The transverse-field Ising model on a polyhedron of 12 triangles and 3 quadrilaterals, at Γ = 3

With Pauli matrices on 11 sites, H = C − Γ Σ Xᵢ and C = Σ J ZᵢZⱼ over 24 bonds:
J = 2 on 4–5, 4–11, 5–6, 6–9, 8–9, 8–11
J = 1 on 2–3, 2–4, 2–6, 2–7, 3–4, 3–7, 3–8, 5–10, 6–7, 7–8, 9–10, 10–11
J = −1 on 1–2, 1–3, 1–7, 5–9, 5–11, 9–11
Bound the lowest energy E₀.

Bounds are rounded outwards (lower ones down, upper ones up), and the values g(b) are rounded down before they are summed. Errors come from the printed bounds.

C is least, −24, in 2 configurations, such as {4,6,8,10} down, which frustrates 2–3, 2–7, 3–7. So −24 − 11×3 = −57 ≤ E₀ ≤ −33, the energy with every X = 1. Give each site half of its bonds' energy, of size at most ½Σ|J|. Xᵢ anticommutes with that, so E₀ ≥ −2×√(3² + 1.5²) − 3×√(3² + 2.5²) − 3×√(3² + 3²) − 3×√(3² + 3.5²) ≥ −44.981.

No off-diagonal element is positive, so E₀ ≥ min Hψ/ψ over configurations, for any ψ > 0 (Barta). Take ψ = r^(C/2) with r = 0.857. If flipping site i raises C by 2bᵢ, then Hψ/ψ = Σ g(bᵢ) with g(b) = −b/2 − 3×0.857ᵇ, which is at least −4.519 at b = 7, −4.189 at 6, −3.887 at 5, −3.619 at 4, −3.389 at 3, −3.204 at 2, −3.071 at 1, −3 at 0, −3.001 at −1, −3.085 at −2, −3.267 at −3, −3.562 at −4, −3.99 at −5, −4.573 at −6, −5.336 at −7. The worst configuration at 8 of the 23 values of C:
C | configurations | down spins of the worst | Hψ/ψ
−24 | 2 | {4,6,8,10} | 3g(7) + 3g(6) + 2g(3) + 3g(1) ≥ −42.115
−22 | 6 | {2,4,6,8,10} | 3g(7) + g(6) + 2g(4) + 3g(3) + g(1) + g(−1) ≥ −41.223
−20 | 6 | {1,2,4,6,8,10} | 3g(7) + g(6) + 2g(4) + g(3) + 3g(1) + g(−1) ≥ −40.587
−10 | 30 | {1,2,3,5,7,9} | g(6) + 2g(5) + g(3) + 2g(2) + 4g(1) + g(−7) ≥ −39.38
−6 | 214 | {2,3,4,6,7,8,10} | 3g(7) + g(3) + 3g(2) + g(−3) + 3g(−5) ≥ −41.795
−2 | 222 | {1,2,5,9} | 3g(5) + g(4) + g(1) + g(0) + g(−1) + g(−2) + 2g(−3) + g(−7) ≥ −39.307
6 | 226 | {1,4,10} | g(6) + 3g(3) + g(−1) + 3g(−3) + g(−5) + 2g(−6) ≥ −40.294
24 | 2 | {1} | 5g(−3) + 3g(−5) + 3g(−6) ≥ −42.024
The other 15 values of C give at least −41.783, so Barta's bound is E₀ ≥ −42.115.

The eigenvector certifies −38.22765 ≤ E₀ ≤ −38.22764. It has mean X ≈ 0.76, and weight ≈ 0.090 on the 2 minima of C. Optimized Barta and Rayleigh bounds, with sizes counted after symmetry, and errors from that upper end relative to the 5.22764 that it gains below −33:
  log ψ ∝ C (1 parameter): −42.096 (74%) and −37.774 (8.7%)
  a weight per bond (6 parameters): −40.714 (48%) and −37.896 (6.3%)
  + ZᵢZⱼ at distance 2 (13 parameters, 0.1 s): −39.186 (18%) and −38.168 (1.1%)
  + all ZᵢZⱼ (16 parameters): −39.043 (16%) and −38.173 (1.0%)
  + any function of each bᵢ (28 parameters, 0.5 s): −38.533 (5.8%) and −38.2199 (0.15%)
Minimizing ⟨H⟩ subject only to ⟨O†O⟩ ≥ 0 needs no enumeration. It gives −38.866 (12%; 53 moments) with O spanned by 1 and single Paulis, −38.866 (12%; 133 moments) with bond ZZ too and −38.276 (0.93%; 935 moments, 3 s) with all bond strings.

The two simple lower bounds at other fields, each retuned, with wC shared out among the sites and the rest bounded by C's minimum:
Γ | w | anticommutation ≥ | r | Barta ≥ | E₀ ≤
0.25 | 0.1 | −25.71 | 0.57 | −24.57 | −24.14
1 | 0.5 | −30.76 | 0.717 | −27.59 | −26.01
10 | 1 | −114.26 | 0.9512 | −113.13 | −111.10